Sums of squares for the gap of a 5-state chain with a matrix-product ground state

On an infinite chain with the states |0⟩, |1⟩, |2⟩, |3⟩, |4⟩, Ω has amplitudes ⋯A(s₁)A(s₂)⋯, where
A(0) = [[0,1,0], [0,0,1], [1,0,0]]
A(1) = [[0,0,1], [−1,0,0], [0,−1,0]]
A(2) = [[0,1,0], [0,0,−1], [1,0,0]]
A(3) = [[1,0,0], [0,−1,0], [0,0,1]]
A(4) = [[1,0,0], [0,1,0], [0,0,−1]]
In H = Σhᵢ, each h projects 2 adjacent sites on the kernel of their density matrix in Ω. Bound the bulk gap Δ.

All bounds are rounded outwards (lower ones down, upper ones up). The percentage width comes from the printed bounds, as does the percentage after “at least”, which is rounded down.

The entries of A(s₁)A(s₂) give the 2-site states that occur in Ω:
(1,1): −|01⟩ + |10⟩ + |12⟩ − |21⟩ + |33⟩ + |34⟩ + |43⟩ + |44⟩
(1,2): −|03⟩ + |04⟩ − |11⟩ − |23⟩ + |24⟩ + |30⟩ + |32⟩ + |40⟩ + |42⟩
(1,3): |00⟩ − |02⟩ + |13⟩ − |14⟩ + |20⟩ − |22⟩ + |31⟩ + |41⟩
(2,1): |00⟩ + |02⟩ − |13⟩ − |14⟩ − |20⟩ − |22⟩ + |31⟩ − |41⟩
(2,2): −|01⟩ − |10⟩ − |12⟩ + |21⟩ + |33⟩ − |34⟩ − |43⟩ + |44⟩
(2,3): |03⟩ − |04⟩ − |11⟩ − |23⟩ + |24⟩ − |30⟩ + |32⟩ + |40⟩ − |42⟩
(3,1): |03⟩ + |04⟩ + |11⟩ + |23⟩ + |24⟩ + |30⟩ + |32⟩ − |40⟩ − |42⟩
(3,2): |00⟩ + |02⟩ + |13⟩ − |14⟩ + |20⟩ + |22⟩ − |31⟩ + |41⟩
(3,3): |01⟩ − |10⟩ + |12⟩ + |21⟩ + |33⟩ − |34⟩ − |43⟩ + |44⟩
They span 9 of 25 dimensions. Products of length 2 span all 3×3 matrices and 3 sites have exactly 9 zero-energy states. So on any longer stretch those differ only by their end indices, and Ω is the infinite chain's only one. The range of h, split into the parts P that it does not mix, is the orthogonal complement, spanned by these orthogonal vectors (squared norms in brackets):
P₁: φ₁ = |00⟩ + |14⟩ (2); φ₂ = |13⟩ − |20⟩ (2); φ₃ = |22⟩ + |31⟩ (2); φ₄ = |13⟩ + |20⟩ − 2|41⟩ (6); φ₅ = 3|00⟩ − 6|02⟩ − 2|13⟩ − 3|14⟩ − 2|20⟩ + 3|22⟩ − 3|31⟩ − 2|41⟩ (84)
P₂: φ₆ = |10⟩ + |21⟩ (2); φ₇ = |33⟩ − |44⟩ (2); φ₈ = |34⟩ − |43⟩ (2); φ₉ = |10⟩ − |21⟩ − |34⟩ − |43⟩ (4); φ₁₀ = 4|01⟩ + |10⟩ − 4|12⟩ − |21⟩ + 2|33⟩ + |34⟩ + |43⟩ + 2|44⟩ (44)
P₃: φ₁₁ = |03⟩ + |42⟩ (2); φ₁₂ = |04⟩ − |30⟩ (2); φ₁₃ = |11⟩ − |23⟩ (2); φ₁₄ = |24⟩ − |32⟩ (2); φ₁₅ = |11⟩ + |23⟩ + 2|40⟩ (6); φ₁₆ = 3|03⟩ + 3|04⟩ − 2|11⟩ − 2|23⟩ − 3|24⟩ + 3|30⟩ − 3|32⟩ + 2|40⟩ − 3|42⟩ (66)

The transfer map E(X) = ΣA(s)XA(s)ᵀ is [[2,2,1], [1,2,2], [2,1,2]] on X₁₁,X₂₂,X₃₃ and [[0,0,−1], [1,−2,0], [2,−1,0]] on X₁₂,X₂₃,X₃₁ (likewise transposed). From (x − 5)(x² − x + 1)(x³ + 2x² + 2x + 3)² = 0 its top eigenvalue is λ = 5, with left eigenvector L = diag(1, 1, 1) and right R = diag(1, 1, 1). The next in modulus is −1.81, so the correlation length is 0.984.

Upper bound. Superpose, with phases zˣ = e^(ikx), the states in which site x has B in place of A, where B(0) = 3e₁₃, B(1) = −2e₃₃, B(2) = 2e₁₃ − e₂₁, B(3) = −2e₂₃, B(4) = 2e₂₃ in matrix units eᵢⱼ. A term of H feels only the copies with B under it, and each φ with N ≠ 0 contributes:
φ | N = ⟨φ|BA + zAB⟩ | tr(N†LNR)/‖φ‖²
φ₁ | 3e₁₁ + (2+z)e₃₃ | 7 + 2 cos k
φ₂ | −2e₁₁ + e₂₂ + (−2−z)e₃₃ | 5 + 2 cos k
φ₃ | (2−z)e₁₁ + e₂₂ | 3 − 2 cos k
φ₄ | 2e₁₁ + 3e₂₂ + (−2+z)e₃₃ | 3 − (2/3) cos k
φ₅ | (−7+3z)e₁₁ − 3e₂₂ + (−2+z)e₃₃ | 6/7 − (23/42) cos k
φ₆ | −2e₁₂ + (−1−z)e₂₃ − 2e₃₁ | 5 + cos k
φ₉ | 2e₁₂ + (−3−z)e₂₃ − 2e₃₁ | 9/2 + (3/2) cos k
φ₁₀ | −10e₁₂ + (−3−z)e₂₃ + (6−4z)e₃₁ | 81/22 − (21/22) cos k
φ₁₁ | 3e₁₃ + (2−z)e₂₁ | 7 − 2 cos k
φ₁₂ | (−3−z)e₁₃ + 2e₂₁ | 7 + 3 cos k
φ₁₃ | −2e₁₃ + e₂₁ + 2e₃₂ | 9/2
φ₁₄ | −2e₁₃ + (1−z)e₂₁ | 3 − cos k
φ₁₅ | (2+2z)e₁₃ + 3e₂₁ + 2e₃₂ | 7/2 + (4/3) cos k
φ₁₆ | (2+5z)e₁₃ + 3e₂₁ − 4e₃₂ | 9/11 + (10/33) cos k
The sum 405/7 + (611/154) cos k, over λ²tr(LR) = 75, is the energy per site: 0.71853 at k = π. Copies 0,1,2,3 sites apart overlap by 26/15, −19/25, 128/375, −227/1875, and the Fourier sum of all overlaps is the squared norm per site, 882/205. So Δ ≤ 0.168. The single mode Σₓe^(ikx)(Oₓ − ⟨O⟩)Ω with O = |3⟩⟨4| and k = 0 gives 1.000. Optimizing B on 1, 2, 3 sites (36, 180, 900 parameters, 8 s) gives Δ ≤ 0.162, 0.140, 0.139 at k = π.

Lower bounds. Let εₘ be the least nonzero level of m consecutive terms with open ends. Terms more than 1 apart commute, so their products are ≥ 0, and ‖h‖ ≤ 1. Squaring the block and adding its translates, as Knabe did, then gives Δ ≥ (mεₘ − 1)/(m − 1), which no length below makes positive. More flexibly, a semidefinite program makes Σᵢⱼhᵢhⱼ/(m − |i − j|) − γΣhᵢ/m + Y⊗1 − 1⊗Y ≥ 0 on the block, where Y acts on the excited states of m − 1 terms, within each class of strings that they connect. Over all translates Y cancels and only distant products are missing, so H² ≥ γH and Δ ≥ γ.
m | largest matrix | εₘ ≥ | unknowns in Y | γ | seconds
2 | 42 | 0.1560 | 51 | fails (≈ −0.30) | 0.06
3 | 209 | 0.1509 | 2301 | 0.119 | 6

What mattered at m = 3. Each version of that inequality is limited by a worst block state (uncertified), whose products at distance 0, 1, … add up to about the best γ, in units of its energy. With Y = 0 it has 23.6, 52.8, 23.6% of its energy on successive terms, whereas Y forces equal shares.
version | % of its energy in the leading parts of h | products by distance | γ
Y = 0 | P₃: 37, P₂: 32, P₁: 31 | 1.000, −1.284, 0.064 | none
no products beyond distance 1 | P₁: 37, P₃: 34, P₂: 29 | 1.000, −1.096 | none
full | P₃: 39, P₁: 34, P₂: 27 | 1.000, −0.975, 0.095 | 0.119
The best trial state puts 34, 26, 40% of its energy in P₁, P₂, P₃.

So 0.119 ≤ Δ ≤ 0.139, a width of 14% of the upper bound. The level ε₃ exceeds Δ by at least 8.5%. A ring of 6 sites has gap 0.139 (uncertified).